Hydrogen in a spherical cavity with a Robin wall: local-energy bounds

In atomic units, H = −½∇² − 1/r acts in the 3D continuum region r < 5, with ∂ψ/∂r = −½ψ at r = 5. Bound E, the lowest level with ℓ = 1, from both sides. Levels are counted within that sector.

Bounds are rounded outwards (lower ones down, upper ones up). Gaps come from the printed numbers.

Put r = 5x and write the radial function as r f(x). On 0 < x < 1,
  Hf = [−x f″ − 4f′ − 10f]/(50x).
The boundary condition is f′(1) = −(7/2)f(1). If f > 0 inside, E lies between the extremes of the local energy e = Hf/f (Barta). For e to stay finite, f needs f′(0) = −(5/2)f(0) (the cusp).

For f = a₀ + a₁x + a₂x² that means 5a₀ + 2a₁ = 0 and 7a₀ + 9a₁ + 11a₂ = 0, so f = 22 − 55x + 31x². It has a zero between 0 and 3/4, since f(3/4) = −29/16, and gives no bound.

Degree 5 allows:
  f = 32 − 80x + 94x² − 65x³ + 25x⁴ − 4x⁵,
  f′ = −80 + 188x − 195x² + 100x³ − 20x⁴,
  f″ = 188 − 390x + 300x² − 80x³,
  50x·Hf = −140x + 230x² − 50x³ − 90x⁴ + 40x⁵,
  e = (−14 + 23x − 5x² − 9x³ + 4x⁴)/(160 − 400x + 470x² − 325x³ + 125x⁴ − 20x⁵).
Expand both polynomials in x^j(1 − x)^(5 − j):
j | numerator | denominator | ratio
0 | −14 | 160 | −0.0875
1 | −47 | 400 | −0.1175
2 | −53 | 470 | −0.1128
3 | −26 | 285 | −0.0912
4 | −7 | 85 | −0.0824
5 | −1 | 10 | −0.1000
The denominators are positive, so f has no other zero and e is a weighted mean of the ratios. Rows 1 and 4, rounded outwards, prove −0.1175 ≤ E ≤ −0.0823. Subdivision sharpens that to −0.1059 ≤ E ≤ −0.0875, with e least near x = 0.42.

Degree 6 does better:
  f = 66 − 165x + 198x² − 155x³ + 85x⁴ − 30x⁵ + 5x⁶,
  f′ = −165 + 396x − 465x² + 340x³ − 150x⁴ + 30x⁵,
  f″ = 396 − 930x + 1020x² − 600x³ + 150x⁴,
  50x·Hf = −330x + 810x² − 830x³ + 350x⁴ + 30x⁵ − 50x⁶,
  e = (−33 + 81x − 83x² + 35x³ + 3x⁴ − 5x⁵)/(330 − 825x + 990x² − 775x³ + 425x⁴ − 150x⁵ + 25x⁶).
Expand both polynomials in x^j(1 − x)^(6 − j):
j | numerator | denominator | ratio
0 | −33 | 330 | −0.10000
1 | −117 | 1155 | −0.10130
2 | −173 | 1815 | −0.09532
3 | −147 | 1535 | −0.09577
4 | −75 | 740 | −0.10135
5 | −19 | 190 | −0.10000
6 | −2 | 20 | −0.10000
Rows 4 and 2, rounded outwards, prove −0.10136 ≤ E ≤ −0.09531. Subdivision sharpens that to −0.10015 ≤ E ≤ −0.09782, with e least near x = 0.07.

The next level in the sector is Δ ≈ 0.470 higher. Polynomials fitted to flatten e about a numerical solution's energy, checked exactly, give:
degree | lower | upper | gap/Δ | seconds
4 | −0.116 | −0.076 | 0.085 | 0.007
6 | −0.09911 | −0.09854 | 0.0012 | 0.009
8 | −0.0988344 | −0.0988305 | 8.3e-6 | 0.01
10 | −0.098832449 | −0.098832432 | 3.6e-8 | 0.02

At E ≈ −0.09883 the eigenfunction's series begins 1 − 2.5x + 2.99x² − 2.35x³ + 1.37x⁴ − 0.632x⁵, and f/66 begins 1 − 2.5x + 3x² − 2.35x³ + 1.29x⁴ − 0.455x⁵. The printed f of degree 6 has ⟨r⟩ ≈ 3.284, against 3.286 for the eigenfunction (both uncertified). Its bounds are 0.0050 Δ apart, while its mean energy is only 2.0e-6 Δ above E (from unrounded values).

The sector's lowest level of H + g/r is concave in g, with slope ⟨1/r⟩. Local-energy bounds put it above −0.06471 at g = 0.1, above −0.13382 at g = −0.1 and below −0.09883 at g = 0. The two chords give 0.3412 ≤ ⟨1/r⟩ ≤ 0.3499.